A one-dimensional cluster ABC with contact forces

The real line holds one particle A of mass 5, one particle B of mass 4 and one particle C of mass 4. H = Σpᵢ²/2mᵢ + Σgᵢⱼδ(xᵢ − xⱼ) over three pairs (ħ = 1), where g(AB) = −4, g(AC) = 1 and g(BC) = −2. Is ABC stable, and where is the bottom E of its spectrum?

Decimal bounds, including those on the margin of stability, are rounded outwards (lower ones down, upper ones up). Percentages come from the printed bounds.

A pair of reduced mass μ has the cusp exp(−κ|x|), with κ = −μg: κ(AB) = 4 × 20/9 = 80/9, κ(AC) = −1 × 20/9 = −20/9 and κ(BC) = 2 × 2 = 4. So AB is bound at −½ × 80/9 × 4 = −160/9 and BC is bound at −½ × 4 × 2 = −4.

Hall–Post: the internal kinetic energy is the sum of the pairs' relative ones with weights (mᵢ + mⱼ)/13, and each weight divides that pair's energy. Dropping the AC repulsion leaves E ≥ −(160/9)/(9/13) − 4/(8/13) = −5213/162 ≥ −32.1791.

Barta: E is at least the least Hψ/ψ of any positive ψ. The product ψ of the three cusps cancels every δ, and decays in each gap at the rate a = Σκ of the pairs spanning it. With vᵢ = −∂ᵢ ln ψ/mᵢ, the three orderings up to reflection have
ordering | a | v | Hψ/ψ = −Σ½mv² | probability
ABC | 20/3, 16/9 | −4/3, 11/9, 4/9 | −40/9 − 242/81 − 32/81 = −634/81 | 29/48
ACB | 20/3, 116/9 | −4/3, −14/9, 29/9 | −40/9 − 392/81 − 1682/81 = −2434/81 | 1/12
BAC | 116/9, 16/9 | −29/9, 20/9, 4/9 | −1682/81 − 1000/81 − 32/81 = −2714/81 | 5/16
The least value, in BAC, proves E ≥ −2714/81 ≥ −33.5062. The probabilities go as 1/Πa, and averaging gives E ≤ −478/27 ≤ −17.7037.

The v need not be a gradient. Squaring ∂ᵢ + mᵢvᵢ proves E ≥ −max Σ½mv² whenever the separation speeds of two neighbours, before and after their exchange, add up to at least −2g: 8 for AB, −2 for AC and 4 for BC. The optimum rounds to this, with v reversed and negated in mirror images.
ordering | v | Σ½mv²
ABC | −2.25, 1.51, 1.29 | 20.54465
ACB | −0.82, −1.6, 2.62 | 20.5298
BAC | −2.56, 1.68, 0.46 | 20.5864
In BAC, for instance, BA has 4.24 + 3.76 = 8 with ABC and AC has −1.22 − 0.78 = −2 with BCA. Hence E ≥ −20.5864.

For an upper bound, let the rate in a gap depend freely on the two groups that it separates: a = 9 for A–BC, 11.4 for B–AC and 3 for C–AB.
ordering | probability | v | Σ½mv² | contacts Σga
ABC | 0.4872 | −1.8, 1.5, 0.75 | 13.73 | −36 − 6 = −42
ACB | 0.1282 | −1.8, −0.6, 2.85 | 25.07 | 9 − 22.8 = −13.8
BAC | 0.3846 | −2.85, 1.68, 0.75 | 24.43 | −45.6 + 3 = −42.6
The unrounded entries give E ≤ −19.3207, and sums of 3, 8 and 24 such functions give −19.5087, −19.6702 and −19.6960 (0.73 s).

Against E ≤ −19.6960, relative gaps are 63% for Hall–Post, 70% for Barta and 4.4% for the unrounded v, whose bound is −20.5595 (9 ms). Dropping the AC repulsion lowers that to −22.901. Uncertified, the optimum's multipliers (and the trial state) give probability 0.386 (0.455) to ABC, 0.424 (0.403) to BAC and 0.190 (0.142) to ACB, while ⟨δ⟩ is 8.67 (8.76) for AB, 1.56 (2.13) for AC and 3.99 (3.23) for BC.

Thresholds are −160/9 for C + AB, −4 for A + BC and 0 for B + AC. So ABC is stable, by at least 1.9182 and at most 2.7818, against C + AB.